Li₂He⁶⁺ as a symmetric line: a lower bound from the local energy of a Jastrow function, built term by term from a shortlist

Two electrons move around these fixed nuclei, with positions (x, y, z) in bohr:
  1: charge 2 at (0, 0, 0)
  2: charge 3 at (0, 0, 1.4)
  3: charge 3 at (0, 0, −1.4)
E is the ground-state energy. In atomic units, without the constant repulsion between the nuclei, H = −∇²/2 + V, where ∇ acts on the coordinates of both electrons, u is the distance between them, and V is 1/u plus the sum over electrons and nuclei of −(charge)/(distance). Write Δ for ∇².
A variational calculation with many Gaussians gives −13.830, a little above E (computed). The task is to prove a lower bound without a basis set.

Terms that are alike share a coefficient, and are written as sums:
  Σ is over all the nuclei
  Σ_A is over nucleus 1
  Σ_B is over nuclei 2 and 3
  Σ_L is over the pair (2, 3), 2.8 apart
Inside a sum, a is an electron's distance from the first nucleus and b from the second. So |∇a| = 1 and Δa = 2/a, and c = ∇a·∇b is the cosine of the angle between the directions to the two nuclei. Also r² = x² + y² + z². A term for one electron stands for its sum over both.
Terms for both electrons depend on u and, inside a sum, on the electrons' distances a₁ and a₂ from the nucleus, on Hylleraas's coordinates s = a₁ + a₂ and t = a₁ − a₂, and on the scalar product h of their positions measured from it. In those terms p = a₁a₂, and c is instead h/p, the cosine of the angle between the electrons. Then
  |∇s|² = 2, |∇t|² = 2, |∇u|² = 2, |∇h|² = (s² + t²)/2, ∇s·∇t = 0, ∇s·∇u = s(1 − c)/u, ∇s·∇h = sc, ∇t·∇u = t(1 + c)/u, ∇t·∇h = −tc, ∇u·∇h = −u, Δs = 2s/p, Δt = −2t/p, Δu = 4/u, Δh = 0.

The local energy of φ = exp(−S) is
  W = Hφ/φ = V + ΔS/2 − |∇S|²/2.
For any state ψ, integration by parts gives ⟨ψ|H − W|ψ⟩ = ∫|∇ψ − ψ∇φ/φ|²/2 ≥ 0, so E ≥ inf W (Barta's inequality). Here S must be finite inside the region. It may have cusps, but no kink across a surface, which would add a delta function to W. W is concave in the coefficients of S, so optimizing them is a convex problem with one constraint for each configuration, and only a few constraints are active. Adding a multiple of f to S changes W at the rate Δf/2 − ∇S·∇f. It can raise the best bound by at most its coefficient times the sum of these rates, weighted by the active constraints' Lagrange multipliers. Limits are for ε → 0⁺. Where W diverges, the constraint is that its leading coefficient is not negative, and the rates are those of that coefficient. The rates use the printed coefficients. Multipliers and optimized values are only computed. The multipliers add up to 1, apart from those where W diverges, and negligible ones are left out. “Proved” means that W ≥ the bound was verified for all configurations by interval arithmetic on boxes, with 1/r as a coordinate far away, and with each pole bounded through its coefficient. In six dimensions that is costly, so only the last S is proved. To keep it affordable, the optimization holds the coefficient of each pole at a nucleus above 0.036, and that of 1/u above 0.15. The proved bound is rounded down, and the gaps and the final percentage come from the printed energies.

Start with S = α Σ_A(a) + β Σ_B(a), a product of orbitals on all the nuclei. W's poles at the nuclei must not be negative, so α ≥ 2 and β ≥ 3. But far away all the ∇a are parallel, so |∇S|² tends to at least 128, and the best bound is only −64. S needs each cusp only near its own nucleus.

The first new term comes from a scan of logarithms and reciprocals of sums over the nuclei, with constants sized from the charges and the variational calculation. Every candidate in turn is added, with all the coefficients roughly optimized, and one is picked by how much of the gap to the computed E it closes, with a penalty for its length. The other candidates shown are sampled afterwards, favouring those that gain, but leaving out any that beat it or nearly tie.

Round 1. About 70 candidates are tried for a term γf, including these:
  f = 1/Σ(1/(2 + a)), for which, with m for the sum, ∇m = Σ((−1/(2 + a)²)∇a), Δm = Σ(2/(2 + a)³ − 2/(a(2 + a)²)) and Δf = 2|∇m|²/m³ − Δm/m².
  f = 1/Σ(1/(1 + a)), for which, with m for the sum, ∇m = Σ((−1/(1 + a)²)∇a), Δm = Σ(2/(1 + a)³ − 2/(a(1 + a)²)) and Δf = 2|∇m|²/m³ − Δm/m².
  f = ln(0.5 Σ_A(exp(−1.5a)) + Σ_B(exp(−1.5a))).
  f = ln(Σ(exp(−3a))), for which, with m for the sum, ∇m = Σ((−3 exp(−3a))∇a), Δm = Σ((9 − 6/a) exp(−3a)) and Δf = Δm/m − |∇m|²/m².
With all the coefficients optimized again:
  f | best γ | bound
  1/Σ(1/(2 + a)) | 16 | −15.6
  1/Σ(1/(1 + a)) | 9.7 | −16.1
  ln(0.5 Σ_A(exp(−1.5a)) + Σ_B(exp(−1.5a))) | −2.1 | −14.4
  ln(Σ(exp(−3a))) | −0.85 | −15.5
Keep ln(0.5 Σ_A(exp(−1.5a)) + Σ_B(exp(−1.5a))), so that S = α Σ_A(a) + β Σ_B(a) + γ ln(0.5 Σ_A(exp(−1.5a)) + Σ_B(exp(−1.5a))).
Refined further, the optimum has γ ≈ −2.12, β ≈ 0.102 and α ≈ −0.1, and before rounding gives inf W ≈ −14.39 (computed), which leaves a gap of 0.56 to the computed E.
At the optimum, the active constraints are:
  (1) electron 1 at (−0.322, 0.013, 1.374), 0.32 from nucleus 2; electron 2 at (0.325, 0, −1.377), 0.33 from nucleus 3; u ≈ 2.8: multiplier 1
  (2) electron 1 at (ε, 0, 0), on nucleus 1; electron 2 at (−0.6, 0, 3.9), 2.6 from nucleus 2; u ≈ 3.9: εW → α − 1.01γ − 2 (to three digits), multiplier 0.16

Later terms often gain nothing until others are there, so a larger search, which is not shown, first makes a shortlist. From about 260 simple terms, sized in the same way, it adds many to S, picking each to reduce the mean square of W's shortfall below a goal near the computed E. It then drops the least useful of them until nine are left, and repeats the adding and dropping twice more.
The later rounds go back to the S of round 1, and only decide in what order to add these terms, and when to stop. Each optimizes roughly with every unused one, then fully with the three that look best, and keeps the best of those. Their pairs are tried too, and the best pair is kept instead if it does clearly better and none of the three gains much alone. Only then are the pairs shown, without near-ties. A few other terms are drawn at random for comparison. They are never kept, and are left out if they nearly tie with the best of the three, or beat it.

Round 2. The shortlist has nine candidates for a term δf, and these look best:
  f = Σ_L(ab/(1 + a + b)), Δf = Σ_L(2a/(b(1 + a + b)) + 2b/(a(1 + a + b)) + 2c/(1 + a + b) − 2a(2 + c)/(1 + a + b)² − 2b(2 + c)/(1 + a + b)² + 4ab(1 + c)/(1 + a + b)³).
  f = ln(0.2 Σ_A(exp(−3a)) + Σ_B(exp(−3a))).
  f = Σ_L((a − b)²/(a + b)²), Δf = Σ_L(4(a − b)/(a(a + b)²) − 4(a − b)/(b(a + b)²) + 4(1 − c)/(a + b)² − 4(a − b)²/(a(a + b)³) − 4(a − b)²/(b(a + b)³) + 12(1 + c)(a − b)²/(a + b)⁴).
Others, for comparison:
  f = Σ_B(√(0.2 + a²)), Δf = Σ_B(3/√(0.2 + a²) − a²/((0.2 + a²)√(0.2 + a²))).
  f = ln(0.7 Σ_A(exp(−6a)) + Σ_B(exp(−6a))).
  f = Σ_L(ab/(0.3 + a + b)), Δf = Σ_L(2a/(b(0.3 + a + b)) + 2b/(a(0.3 + a + b)) + 2c/(0.3 + a + b) − 2a(2 + c)/(0.3 + a + b)² − 2b(2 + c)/(0.3 + a + b)² + 4ab(1 + c)/(0.3 + a + b)³).
With all the coefficients optimized again:
  f | rates at (1), (2) | weighted sum | best δ | bound
  Σ_L(ab/(1 + a + b)) | −0.18, 0 | −0.18 | −0.79 | −14.29
  ln(0.2 Σ_A(exp(−3a)) + Σ_B(exp(−3a))) | −0.53, −2.6 | −0.95 | −0.28 | −14.18
  Σ_L((a − b)²/(a + b)²) | 0.97, 0 | 0.97 | 0.10 | −14.32
  Σ_B(√(0.2 + a²)) | 1.1, 0 | 1.1 | 0.075 | −14.34
  ln(0.7 Σ_A(exp(−6a)) + Σ_B(exp(−6a))) | −1.3, −6.0 | −2.3 | −0.049 | −14.30
  Σ_L(ab/(0.3 + a + b)) | −0.28, 0 | −0.28 | −0.48 | −14.30
Keep ln(0.2 Σ_A(exp(−3a)) + Σ_B(exp(−3a))), so that S = α Σ_A(a) + β Σ_B(a) + γ ln(0.5 Σ_A(exp(−1.5a)) + Σ_B(exp(−1.5a))) + δ ln(0.2 Σ_A(exp(−3a)) + Σ_B(exp(−3a))).
Refined further, the optimum has δ ≈ −0.276, γ ≈ −1.49, β ≈ 0.151 and α ≈ −0.108, and before rounding gives inf W ≈ −14.18 (computed), which leaves a gap of 0.35.
At the optimum, the active constraints are:
  (1) electron 1 at (−0.33, 0, 1.36), 0.33 from nucleus 2; electron 2 at (0.33, 0, −1.36), 0.33 from nucleus 3; u ≈ 2.8: multiplier 0.61
  (2) electron 1 at (−0.27, 0, 1.54), 0.30 from nucleus 2; electron 2 at (0.29, 0, −0.36), 0.46 from nucleus 1; u ≈ 2.0: multiplier 0.39

Round 3. The shortlist has eight candidates for a term ηf, and these look best:
  f = 1/Σ(1/(0.2 + a)), for which, with m for the sum, ∇m = Σ((−1/(0.2 + a)²)∇a), Δm = Σ(2/(0.2 + a)³ − 2/(a(0.2 + a)²)) and Δf = 2|∇m|²/m³ − Δm/m².
  f = Σ_L((a − b)²/(a + b)²).
  f = Σ_L(ab/(1 + a + b)).
Others, for comparison:
  f = Σ_B(1/((1 + a₁²)(1 + a₂²))).
  f = Σ_B(1/(0.5 + a²)), Δf = Σ_B(8a²/(0.5 + a²)³ − 6/(0.5 + a²)²).
With all the coefficients optimized again:
  f | rates at (1), (2) | weighted sum | best η | bound
  1/Σ(1/(0.2 + a)) | −0.53, −0.15 | −0.38 | −0.11 | −14.15
  Σ_L((a − b)²/(a + b)²) | 1.1, 0.69 | 0.94 | 0.075 | −14.13
  Σ_L(ab/(1 + a + b)) | −0.26, −0.015 | −0.16 | −0.56 | −14.12
  Σ_B(1/((1 + a₁²)(1 + a₂²))) | −0.065, −0.012 | −0.044 | −0.11 | −14.17
  Σ_B(1/(0.5 + a²)) | −1.6, −1.0 | −1.4 | −0.0073 | −14.17
Keep Σ_L(ab/(1 + a + b)), so that S = α Σ_A(a) + β Σ_B(a) + γ ln(0.5 Σ_A(exp(−1.5a)) + Σ_B(exp(−1.5a))) + δ ln(0.2 Σ_A(exp(−3a)) + Σ_B(exp(−3a))) + η Σ_L(ab/(1 + a + b)).
Refined further, the optimum has η ≈ −0.576, δ ≈ −0.233, γ ≈ −1.74, β ≈ 0.341 and α ≈ −0.322, and before rounding gives inf W ≈ −14.122 (computed), which leaves a gap of 0.29.
At the optimum, the active constraints are:
  (1) electron 1 at (−0.46, 0, 1.29), 0.47 from nucleus 2; electron 2 at (0.46, 0, −1.29), 0.47 from nucleus 3; u ≈ 2.7: multiplier 0.74
  (2) electron 1 at (0, 0, 1.73), 0.33 from nucleus 2; electron 2 at (0, 0, −0.38), 0.38 from nucleus 1; u ≈ 2.1: multiplier 0.19
  (3) electron 1 at (−0.11, 0, 0.37), 0.39 from nucleus 1; electron 2 at (0.47, 0, −1.55), 0.49 from nucleus 3; u ≈ 2.0: multiplier 0.07
  (4) electron 1 at (ε, 0, 1.4), on nucleus 2; electron 2 at (0.09, 0, −0.46), 0.47 from nucleus 1; u ≈ 1.9: εW → β − 1.39γ − 2.99δ + 0.737η − 3 (to three digits), multiplier 1.3

Round 4. The shortlist has seven candidates for a term ζf, and these look best:
  f = ln(1 + u), Δf = 4/(u(1 + u)) − 2/(1 + u)².
  f = 1/Σ(1/(0.2 + a)).
  f = Σ_L(1/(0.2 + ab)), Δf = Σ_L(−2a/(b(0.2 + ab)²) − 2b/(a(0.2 + ab)²) − 2c/(0.2 + ab)² + 2a²/(0.2 + ab)³ + 2b²/(0.2 + ab)³ + 4abc/(0.2 + ab)³).
Others, for comparison:
  f = Σ_A(a²/(0.3 + a)), Δf = Σ_A(6/(0.3 + a) − 6a/(0.3 + a)² + 2a²/(0.3 + a)³).
  f = ln(5 Σ_A(exp(−3a)) + Σ_B(exp(−3a))).
  f = Σ_A(h/(2 + s)³), Δf = Σ_A(−6hs/(p(2 + s)⁴) − 6sc/(2 + s)⁴ + 24h/(2 + s)⁵).
With all the coefficients optimized again:
  f | rates at (1), (2), (3), (4) | weighted sum | best ζ | bound
  ln(1 + u) | −0.24, −1.0, −0.66, 0 | −0.41 | −0.042 | −14.106
  1/Σ(1/(0.2 + a)) | −1.04, −0.0397, −0.364, 0.704 | 0.11 | 0.30 | −14.096
  Σ_L(1/(0.2 + ab)) | 6.5, 6.5, 3.2, −70 | −85 | −0.00059 | −14.082
  Σ_A(a²/(0.3 + a)) | 0.126, −0.669, 0.505, 0 | 0.0015 | no gain (meaning under about 1% of what is left to gain)
  ln(5 Σ_A(exp(−3a)) + Σ_B(exp(−3a))) | 6.55, −4.42, −1.29, −2.79 | 0.29 | 0.024 | −14.118
  Σ_A(h/(2 + s)³) | 0.026, 0.043, 0.049, 0 | 0.031 | 0.44 | −14.110
Keep Σ_L(1/(0.2 + ab)), so that S = α Σ_A(a) + β Σ_B(a) + γ ln(0.5 Σ_A(exp(−1.5a)) + Σ_B(exp(−1.5a))) + δ ln(0.2 Σ_A(exp(−3a)) + Σ_B(exp(−3a))) + η Σ_L(ab/(1 + a + b)) + ζ Σ_L(1/(0.2 + ab)).
Refined further, the optimum has ζ ≈ −0.000581, η ≈ −1, δ ≈ −0.204, γ ≈ −1.93, β ≈ 0.434 and α ≈ −0.439, and before rounding gives inf W ≈ −14.083 (computed), which leaves a gap of 0.25.
At the optimum, the active constraints are:
  (1) electron 1 at (−0.51, 0, 1.24), 0.53 from nucleus 2; electron 2 at (0.51, 0, −1.24), 0.53 from nucleus 3; u ≈ 2.7: multiplier 0.75
  (2) electron 1 at (0, 0, 1.51), 0.11 from nucleus 2; electron 2 at (0, 0, −0.38), 0.38 from nucleus 1; u ≈ 1.9: multiplier 0.18
  (3) electron 1 at (−0.1, 0, 0.35), 0.36 from nucleus 1; electron 2 at (0.84, 0, −1.54), 0.85 from nucleus 3; u ≈ 2.1: multiplier 0.04
  (4) electron 1 at (0, 0, −1.497), 0.097 from nucleus 3; electron 2 at (0, 0, 1.497), 0.097 from nucleus 2; u ≈ 3.0: multiplier 0.03
  (5) electron 1 at (ε, 0, 1.4), on nucleus 2; electron 2 at (0.02, 0, −1.48), 0.082 from nucleus 3; u ≈ 2.9: εW → β − 1.39γ − 2.99δ + 0.737η − 70ζ − 3 (to three digits), multiplier 0.047
  (6) electron 1 at (ε, 0, 0), on nucleus 1; electron 2 at (−1, 0, 1.85), 1.1 from nucleus 2; u ≈ 2.1: εW → α − 1.01γ − 2.61δ − 2 (to three digits), multiplier 0.043

Round 5. The shortlist has six candidates for a term κf, and these look best:
  f = Σ_L((a − b)²/(a + b)²).
  f = Σ_B(h/(2 + s)²), Δf = Σ_B(−4hs/(p(2 + s)³) − 4sc/(2 + s)³ + 12h/(2 + s)⁴).
  f = ln(1 + u).
Others, for comparison:
  f = ln(5 Σ_A(exp(−3a)) + Σ_B(exp(−3a))).
  f = z²/(0.05 + r²)², Δf = 2/(0.05 + r²)² − 28z²/(0.05 + r²)³ + 24r²z²/(0.05 + r²)⁴.
With all the coefficients optimized again:
  f | rates at (1), (2), (3), (4), (5), (6) | weighted sum | best κ | bound
  Σ_L((a − b)²/(a + b)²) | 2.3, −5.8, 1.1, −15, −1.4, 0 | 0.21 | 0.091 | −14.06480
  Σ_B(h/(2 + s)²) | 0.13, 0.45, 0.12, 0.90, 0, 0 | 0.21 | 0.062 | −14.07153
  ln(1 + u) | −0.23, −1.1, −0.74, −1.5, 0, 0 | −0.45 | −0.048 | −14.06484
  ln(5 Σ_A(exp(−3a)) + Σ_B(exp(−3a))) | 7.43, −21.4, 0.842, −38.4, −2.79, −2.98 | 0.34 | 0.035 | −14.07230
  z²/(0.05 + r²)² | 1.8, −66, −67, 3.1, 0, 0 | −13 | −0.00073 | −14.07724
Some pairs, as κf + νg:
  f | g | best κ, ν | bound
  Σ_L((a − b)²/(a + b)²) | Σ_B(h/(2 + s)²) | 0.082, 0.053 | −14.057
  ln(1 + u) | Σ_B(h/(2 + s)²) | −0.17, −0.17 | −14.056
  Σ_L((a − b)²/(a + b)²) | ln(1 + u) | 0.11, −0.086 | −14.045
Keep Σ_L((a − b)²/(a + b)²) and ln(1 + u), so that S = α Σ_A(a) + β Σ_B(a) + γ ln(0.5 Σ_A(exp(−1.5a)) + Σ_B(exp(−1.5a))) + δ ln(0.2 Σ_A(exp(−3a)) + Σ_B(exp(−3a))) + η Σ_L(ab/(1 + a + b)) + ζ Σ_L(1/(0.2 + ab)) + κ Σ_L((a − b)²/(a + b)²) + ν ln(1 + u).
Refined further, the optimum has ν ≈ −0.086, κ ≈ 0.104, ζ ≈ −0.00141, η ≈ −0.349, δ ≈ −0.248, γ ≈ −1.67, β ≈ 0.321 and α ≈ −0.288, and before rounding gives inf W ≈ −14.045 (computed), which leaves a gap of 0.22.
At the optimum, the active constraints are:
  (1) electron 1 at (0.48, 0, 1.3), 0.49 from nucleus 2; electron 2 at (0.48, 0, −1.3), 0.49 from nucleus 3; u ≈ 2.6: multiplier 0.555
  (2) electron 1 at (0, 0, 0.41), 0.41 from nucleus 1; electron 2 at (0.67, 0, −1.63), 0.71 from nucleus 3; u ≈ 2.1: multiplier 0.25
  (3) electron 1 at (0.09, 0, 1.42), 0.092 from nucleus 2; electron 2 at (0.51, 0, −1.31), 0.52 from nucleus 3; u ≈ 2.8: multiplier 0.17
  (4) electron 1 at (0, 0, 1.31), 0.090 from nucleus 2; electron 2 at (0.01, 0, −0.42), 0.42 from nucleus 1; u ≈ 1.7: multiplier 0.02
  (5) electron 1 at (0, 0, −1.49), 0.090 from nucleus 3; electron 2 at (0, 0, 1.49), 0.090 from nucleus 2; u ≈ 3.0: multiplier 0.005
  (6) electron 1 at (ε, 0, 0), on nucleus 1; electron 2 at (−0.52, 0, 1.74), 0.62 from nucleus 2; u ≈ 1.8: εW → α − 1.01γ − 2.61δ − 2 (to three digits), multiplier 0.022

Round 6. The shortlist has four candidates for a term τf, and these look best:
  f = z²/(0.5 + r²)², Δf = 2/(0.5 + r²)² − 28z²/(0.5 + r²)³ + 24r²z²/(0.5 + r²)⁴.
  f = Σ_B(h/(2 + s)²).
  f = Σ_B(t²/((0.5 + s)(0.5 + u))).
Others, for comparison:
  f = Σ_B(t²/(0.3 + s)), Δf = Σ_B(4/(0.3 + s) − 4t²/(p(0.3 + s)) − 2st²/(p(0.3 + s)²) + 4t²/(0.3 + s)³).
  f = ln(5 Σ_A(exp(−4a)) + Σ_B(exp(−4a))).
  f = Σ(t²/(2 + s + u)), Δf = Σ(4/(2 + s + u) − 4t²/(p(2 + s + u)) − 4t²(2 + c)/(u(2 + s + u)²) − 2st²/(p(2 + s + u)²) + 4st²(1 − c)/(u(2 + s + u)³) + 8t²/(2 + s + u)³).
  f = Σ_B(1/(0.05 + a²)), Δf = Σ_B(8a²/(0.05 + a²)³ − 6/(0.05 + a²)²).
With all the coefficients optimized again:
  f | rates at (1), (2), (3), (4), (5), (6) | weighted sum | best τ | bound
  z²/(0.5 + r²)² | 0.54, −3.8, 0.29, −5.6, 0.99, 0 | −0.71 | −0.016 | −14.039
  Σ_B(h/(2 + s)²) | −0.26, 0.093, −0.052, −0.48, 0.91, 0 | −0.13 | −0.22 | −14.023
  Σ_B(t²/((0.5 + s)(0.5 + u))) | 1.0, 0.28, −4.4, −8.1, −8.7, 0 | −0.33 | −0.096 | −14.029
  Σ_B(t²/(0.3 + s)) | 4.7, 0.36, −16, −15, −42, 0 | −0.53 | −0.013 | −14.042
  ln(5 Σ_A(exp(−4a)) + Σ_B(exp(−4a))) | 9.2, −0.24, −25, −39, −62, −4.0 | −0.38 | −0.016 | −14.041
  Σ(t²/(2 + s + u)) | 1.8, −1.4, −5.3, −4.7, −14, −0.75 | −0.43 | −0.018 | −14.041
  Σ_B(1/(0.05 + a²)) | 75, 17, −510, −580, −1100, 0 | −58 | −0.00028 | −14.034
Some pairs, as τf + ξg:
  f | g | best τ, ξ | bound
  Σ_B(t²/((0.5 + s)(0.5 + u))) | z²/(0.5 + r²)² | −0.093, −0.0096 | −14.027
  Σ_B(h/(2 + s)²) | Σ_B(t²/((0.5 + s)(0.5 + u))) | −0.18, −0.065 | −14.014
  Σ_B(h/(2 + s)²) | z²/(0.5 + r²)² | −0.22, −0.016 | −14.017
Keep Σ_B(h/(2 + s)²) and Σ_B(t²/((0.5 + s)(0.5 + u))), so that S = α Σ_A(a) + β Σ_B(a) + γ ln(0.5 Σ_A(exp(−1.5a)) + Σ_B(exp(−1.5a))) + δ ln(0.2 Σ_A(exp(−3a)) + Σ_B(exp(−3a))) + η Σ_L(ab/(1 + a + b)) + ζ Σ_L(1/(0.2 + ab)) + κ Σ_L((a − b)²/(a + b)²) + ν ln(1 + u) + τ Σ_B(h/(2 + s)²) + ξ Σ_B(t²/((0.5 + s)(0.5 + u))).
Refined further, the optimum has ξ ≈ −0.0649, τ ≈ −0.184, ν ≈ −0.247, κ ≈ 0.175, ζ ≈ −0.00166, η ≈ −0.0857, δ ≈ −0.279, γ ≈ −1.52, β ≈ 0.284 and α ≈ −0.225, and before rounding gives inf W ≈ −14.014 (computed), which leaves a gap of 0.18.
At the optimum, the active constraints with the largest multipliers are:
  (1) electron 1 at (−0.53, 0, 1.36), 0.53 from nucleus 2; electron 2 at (0.54, 0, −1.36), 0.54 from nucleus 3; u ≈ 2.9: multiplier 0.32
  (2) electron 1 at (0.54, 0, 1.28), 0.55 from nucleus 2; electron 2 at (0.54, 0, −1.28), 0.55 from nucleus 3; u ≈ 2.6: multiplier 0.28
  (3) electron 1 at (0.4, 0, 1.27), 0.42 from nucleus 2; electron 2 at (0.22, 0, −0.45), 0.50 from nucleus 1; u ≈ 1.7: multiplier 0.16
  (4) electron 1 at (0, 0, 1.485), 0.085 from nucleus 2; electron 2 at (0.003, 0, −1.926), 0.53 from nucleus 3; u ≈ 3.4: multiplier 0.09

Round 7. The shortlist has two candidates for a term θf:
  f = 1/Σ(1/(0.2 + a)).
  f = z²/(0.5 + r²)².
With all the coefficients optimized again:
  f | best θ | bound
  1/Σ(1/(0.2 + a)) | no gain
  z²/(0.5 + r²)² | no gain
One pair, as θf + ωg:
  f | g | best θ, ω | bound
  z²/(0.5 + r²)² | 1/Σ(1/(0.2 + a)) | −0.034, 0.19 | −13.998
Keep z²/(0.5 + r²)² and 1/Σ(1/(0.2 + a)), so that S = α Σ_A(a) + β Σ_B(a) + γ ln(0.5 Σ_A(exp(−1.5a)) + Σ_B(exp(−1.5a))) + δ ln(0.2 Σ_A(exp(−3a)) + Σ_B(exp(−3a))) + η Σ_L(ab/(1 + a + b)) + ζ Σ_L(1/(0.2 + ab)) + κ Σ_L((a − b)²/(a + b)²) + ν ln(1 + u) + τ Σ_B(h/(2 + s)²) + ξ Σ_B(t²/((0.5 + s)(0.5 + u))) + θz²/(0.5 + r²)² + ω/Σ(1/(0.2 + a)).
Refined further, the optimum has ω ≈ 0.192, θ ≈ −0.034, ξ ≈ −0.074, τ ≈ −0.116, ν ≈ −0.201, κ ≈ 0.162, ζ ≈ −0.00147, η ≈ −0.689, δ ≈ −0.286, γ ≈ −1.61, β ≈ 0.443 and α ≈ −0.41, and before rounding gives inf W ≈ −13.998 (computed), which leaves a gap of 0.17.

With the coefficients rounded one at a time, optimizing the rest again, and with room left for the interval arithmetic,
  S = −0.411 Σ_A(a) + 0.446 Σ_B(a) − 1.61 ln(0.5 Σ_A(exp(−1.5a)) + Σ_B(exp(−1.5a))) − 0.286 ln(0.2 Σ_A(exp(−3a)) + Σ_B(exp(−3a))) − 0.7 Σ_L(ab/(1 + a + b)) − 0.002 Σ_L(1/(0.2 + ab)) + 0.17 Σ_L((a − b)²/(a + b)²) − 0.2 ln(1 + u) − 0.1 Σ_B(h/(2 + s)²) − 0.08 Σ_B(t²/((0.5 + s)(0.5 + u))) − 0.03z²/(0.5 + r²)² + 0.2/Σ(1/(0.2 + a))
is proved to give E ≥ −14.02. Without the electrons' repulsion the energy would be −14.388 (computed), so the bound recovers about 66% of what the repulsion adds.